Effective mass along ∇x from the ground state's density, in a hexagonal lattice with plane group p31m

In the infinite continuum, H = −∇² + (∇²√ρ)/√ρ has ground state √ρ, where

ρ = 1 + 0.3 C₁ + 0.15 C₂ − 0.15 C₃
C₁ = cos x + cos y + cos(x − y)
C₂ = cos(3x − 2y) + cos(3x − y) + cos(2x − 3y) + cos(2x + y) + cos(x − 3y) + cos(x + 2y)
C₃ = sin(3x − 2y) + sin(3x − y) − sin(2x − 3y) − sin(2x + y) − sin(x − 3y) − sin(x + 2y)

The coordinates are the phases of the reciprocal basis vectors, in which ∇² = ∂x² + ∂x∂y + ∂y². For small k along ∇x the lowest band is φ|k|². Bound φ = m/m*, which is also a mean-field condensate's superfluid fraction at this density.

Bounds are rounded outwards (lower ones down, upper ones up). Percentages come from the printed numbers.

For periodic u, the state √ρ exp(iκ(x + u)) has energy κ²J, where J = ⟨ρ|∇(x + u)|²⟩ is a mean over the cell. The best u is exact to order κ², so φ = min J. Subdividing the cell proves 0.09 ≤ ρ ≤ 2.81, so φ ≥ 0.09. By Cauchy–Schwarz, any conserved current also gives a lower bound. A uniform one gives φ ≥ 1/⟨1/ρ⟩ ≥ 0.68. At fixed x, ρ averages to 1 + 0.3 cos x, so the best u(x) gives the harmonic mean of that, φ ≤ 0.96.

Any u has a residual r = ∇·ρ∇(x + u), and correcting it would lower J by exactly ⟨r (−∇·ρ∇)⁻¹ r⟩. Replacing ρ there by its extremes puts the minimum between J − R/0.09 and J − R/2.81, where R = ⟨r (−∇²)⁻¹ r⟩. These 36 waves are needed, with −∇²f = tf:

wave | t | mean square
f₁ = sin x | 1 | 1/2
f₂ = sin y + sin(x − y) | 1 | 1
f₃ = cos(3x − y) − cos(2x + y) | 7 | 1
f₄ = sin(3x − y) + sin(2x + y) | 7 | 1
f₅ = cos(3x − 2y) − cos(x + 2y) | 7 | 1
f₆ = sin(3x − 2y) + sin(x + 2y) | 7 | 1
f₇ = cos(2x − 3y) − cos(x − 3y) | 7 | 1
f₈ = sin(2x − 3y) − sin(x − 3y) | 7 | 1
f₉ = cos y − cos(x − y) | 1 | 1
f₁₀ = cos(2x − y) − cos(x + y) | 3 | 1
f₁₁ = sin(2x − y) + sin(x + y) | 3 | 1
f₁₂ = sin 2x | 4 | 1/2
f₁₃ = cos 2y − cos(2x − 2y) | 4 | 1
f₁₄ = sin 2y + sin(2x − 2y) | 4 | 1
f₁₅ = sin 3x | 9 | 1/2
f₁₆ = cos 3y − cos(3x − 3y) | 9 | 1
f₁₇ = sin 3y + sin(3x − 3y) | 9 | 1
f₁₈ = cos(4x − 2y) − cos(2x + 2y) | 12 | 1
f₁₉ = sin(4x − 2y) + sin(2x + 2y) | 12 | 1
f₂₀ = cos(4x − y) − cos(3x + y) | 13 | 1
f₂₁ = sin(4x − y) + sin(3x + y) | 13 | 1
f₂₂ = cos(4x − 3y) − cos(x + 3y) | 13 | 1
f₂₃ = sin(4x − 3y) + sin(x + 3y) | 13 | 1
f₂₄ = cos(3x − 4y) − cos(x − 4y) | 13 | 1
f₂₅ = sin(3x − 4y) − sin(x − 4y) | 13 | 1
f₂₆ = cos 4y − cos(4x − 4y) | 16 | 1
f₂₇ = sin 4y + sin(4x − 4y) | 16 | 1
f₂₈ = cos(5x − y) − cos(4x + y) | 21 | 1
f₂₉ = sin(5x − y) + sin(4x + y) | 21 | 1
f₃₀ = cos(5x − 4y) − cos(x + 4y) | 21 | 1
f₃₁ = sin(5x − 4y) + sin(x + 4y) | 21 | 1
f₃₂ = sin 5x | 25 | 1/2
f₃₃ = cos(6x − 3y) − cos(3x + 3y) | 27 | 1
f₃₄ = sin(6x − 3y) + sin(3x + 3y) | 27 | 1
f₃₅ = cos(6x − 2y) − cos(4x + 2y) | 28 | 1
f₃₆ = sin(6x − 2y) + sin(4x + 2y) | 28 | 1

∇x·∇C₁ = −f₁ − 0.5 f₂, ∇x·∇C₂ = −2.5 f₄ − 2 f₆ − 0.5 f₈ and ∇x·∇C₃ = 2.5 f₃ + 2 f₅ − 0.5 f₇. So u = 0 has r = −0.3 f₁ − 0.15 f₂ − 0.375 f₃ − 0.375 f₄ − 0.3 f₅ − 0.3 f₆ + 0.075 f₇ − 0.075 f₈ and R = 0.3²×(1/2)/1 + 0.15²×1/1 + 0.375²×1/7 + 0.375²×1/7 + 0.3²×1/7 + 0.3²×1/7 + 0.075²×1/7 + 0.075²×1/7 ≈ 0.1350, giving −0.50 ≤ φ ≤ 0.96, which gains nothing from below. Next vary u in f₁, f₂, f₃ and f₄.

−∇·(C₁∇f₁) = (1/4) f₂ + (3/4) f₁₁ + f₁₂
−∇·(C₂∇f₁) = (1/4) f₈ + (3/4) f₁₁ + (1/2) f₁₄ + (3/4) f₁₇ + (3/2) f₁₉ + (7/4) f₂₁
−∇·(C₃∇f₁) = (1/4) f₇ − (3/4) f₁₀ + (1/2) f₁₃ − (3/4) f₁₆ − (3/2) f₁₈ − (7/4) f₂₀
−∇·(C₁∇f₂) = (1/2) f₁ − (1/4) f₂ + (3/4) f₁₁ + f₁₄
−∇·(C₂∇f₂) = (1/4) f₄ − (1/4) f₆ + (3/4) f₁₁ + f₁₂ − (1/2) f₁₄ + (3/2) f₁₅ − (3/4) f₁₇ + (3/2) f₁₉ + (7/4) f₂₃ + (7/4) f₂₅
−∇·(C₃∇f₂) = −(1/4) f₃ + (1/4) f₅ − (3/4) f₁₀ + (1/2) f₁₃ − (3/4) f₁₆ − (3/2) f₁₈ − (7/4) f₂₂ + (7/4) f₂₄
−∇·(C₁∇f₃) = (13/4) f₅ + (9/4) f₁₀ + (9/2) f₁₈ + (19/4) f₂₀
−∇·(C₂∇f₃) = −(7/4) f₅ + (7/4) f₇ + (1/4) f₉ − 3 f₁₈ − 4 f₂₆ − (21/4) f₂₈ + (21/4) f₃₀ + (27/4) f₃₃ + 7 f₃₅
−∇·(C₃∇f₃) = −(1/4) f₂ + (7/4) f₆ + (7/4) f₈ + 3 f₁₉ − 4 f₂₇ − (21/4) f₂₉ − (21/4) f₃₁ − (25/2) f₃₂ + (27/4) f₃₄ + 7 f₃₆
−∇·(C₁∇f₄) = (13/4) f₆ + (9/4) f₁₁ + 5 f₁₂ + (15/2) f₁₅ + (9/2) f₁₉ + (19/4) f₂₁
−∇·(C₂∇f₄) = (1/4) f₂ + (7/4) f₆ + (7/4) f₈ + 3 f₁₉ + 4 f₂₇ + (21/4) f₂₉ + (21/4) f₃₁ + (25/2) f₃₂ + (27/4) f₃₄ + 7 f₃₆
−∇·(C₃∇f₄) = (7/4) f₅ − (7/4) f₇ + (1/4) f₉ + 3 f₁₈ − 4 f₂₆ − (21/4) f₂₈ + (21/4) f₃₀ − (27/4) f₃₃ − 7 f₃₅

With coefficients c₁, c₂, c₃ and c₄, J = 1 + 0.3 c₁ + 0.3 c₂ + 0.75 c₃ + 0.75 c₄ + 0.5 c₁² + 0.15 c₁c₂ + 0.925 c₂² + 0.075 c₂c₃ + 0.075 c₂c₄ + 7 c₃² + 7 c₄². Near its minimum, u = −0.28 f₁ − 0.14 f₂ − 0.05 f₃ − 0.05 f₄ has J ≈ 0.8983 and
r = 0.001 f₁ + 0.00425 f₂ − 0.01975 f₃ − 0.01975 f₄ − 0.28275 f₅ − 0.2565 f₆ + 0.09075 f₇ − 0.0645 f₈ + 0.081 f₁₀ + 0.1755 f₁₁ + 0.18 f₁₂ − 0.0315 f₁₃ + 0.0525 f₁₄ + 0.144 f₁₅ + 0.04725 f₁₆ + 0.01575 f₁₇ + 0.117 f₁₈ + 0.162 f₁₉ + 0.14475 f₂₀ + 0.14475 f₂₁ + 0.03675 f₂₂ + 0.03675 f₂₃ − 0.03675 f₂₄ + 0.03675 f₂₅ + 0.06 f₂₇ + 0.07875 f₂₉ + 0.07875 f₃₁ + 0.1875 f₃₂ + 0.10125 f₃₃ + 0.105 f₃₅.
Then R ≈ 0.05085 (its largest parts being 22% from f₅, 20% from f₁₁ and 18% from f₆), so 0.33 ≤ φ ≤ 0.89. The best u has the symmetry of ∇x·∇ρ, and all such waves up to a cutoff give:

symmetrized waves in u | J ≤ | φ ≥ | φ ≤ | width/(1 − φ) | time
14 with t ≤ 7 | 0.86 | 0.61 | 0.85 | 135% | 2 ms
34 with t ≤ 19 | 0.834 | 0.751 | 0.832 | 46% | 0.9 ms
78 with t ≤ 43 | 0.825 | 0.811 | 0.825 | 7.9% | 2 ms
175 with t ≤ 97 | 0.82283 | 0.82182 | 0.82280 | 0.55% | 2 ms
376 with t ≤ 211 | 0.822678 | 0.822642 | 0.822677 | 0.020% | 8 ms

So 1.215543 ≤ m*/m ≤ 1.215596. Second order in ρ − 1 gives 1 − 0.1350, which is provably too high, by about 24% of 1 − φ.

Changing the modulation gives:

ρ | second order | certified φ
1 + 0.15 C₁ + 0.075 C₂ − 0.075 C₃ | 0.966 | [0.965, 0.966]
1 − 0.15 C₁ − 0.075 C₂ + 0.075 C₃ | 0.966 | [0.959, 0.960]
1 + 0.3 C₁ − 0.15 C₃ | 0.899 | [0.889, 0.890]
1 + 0.3 C₁ + 0.15 C₂ | 0.899 | [0.874, 0.875]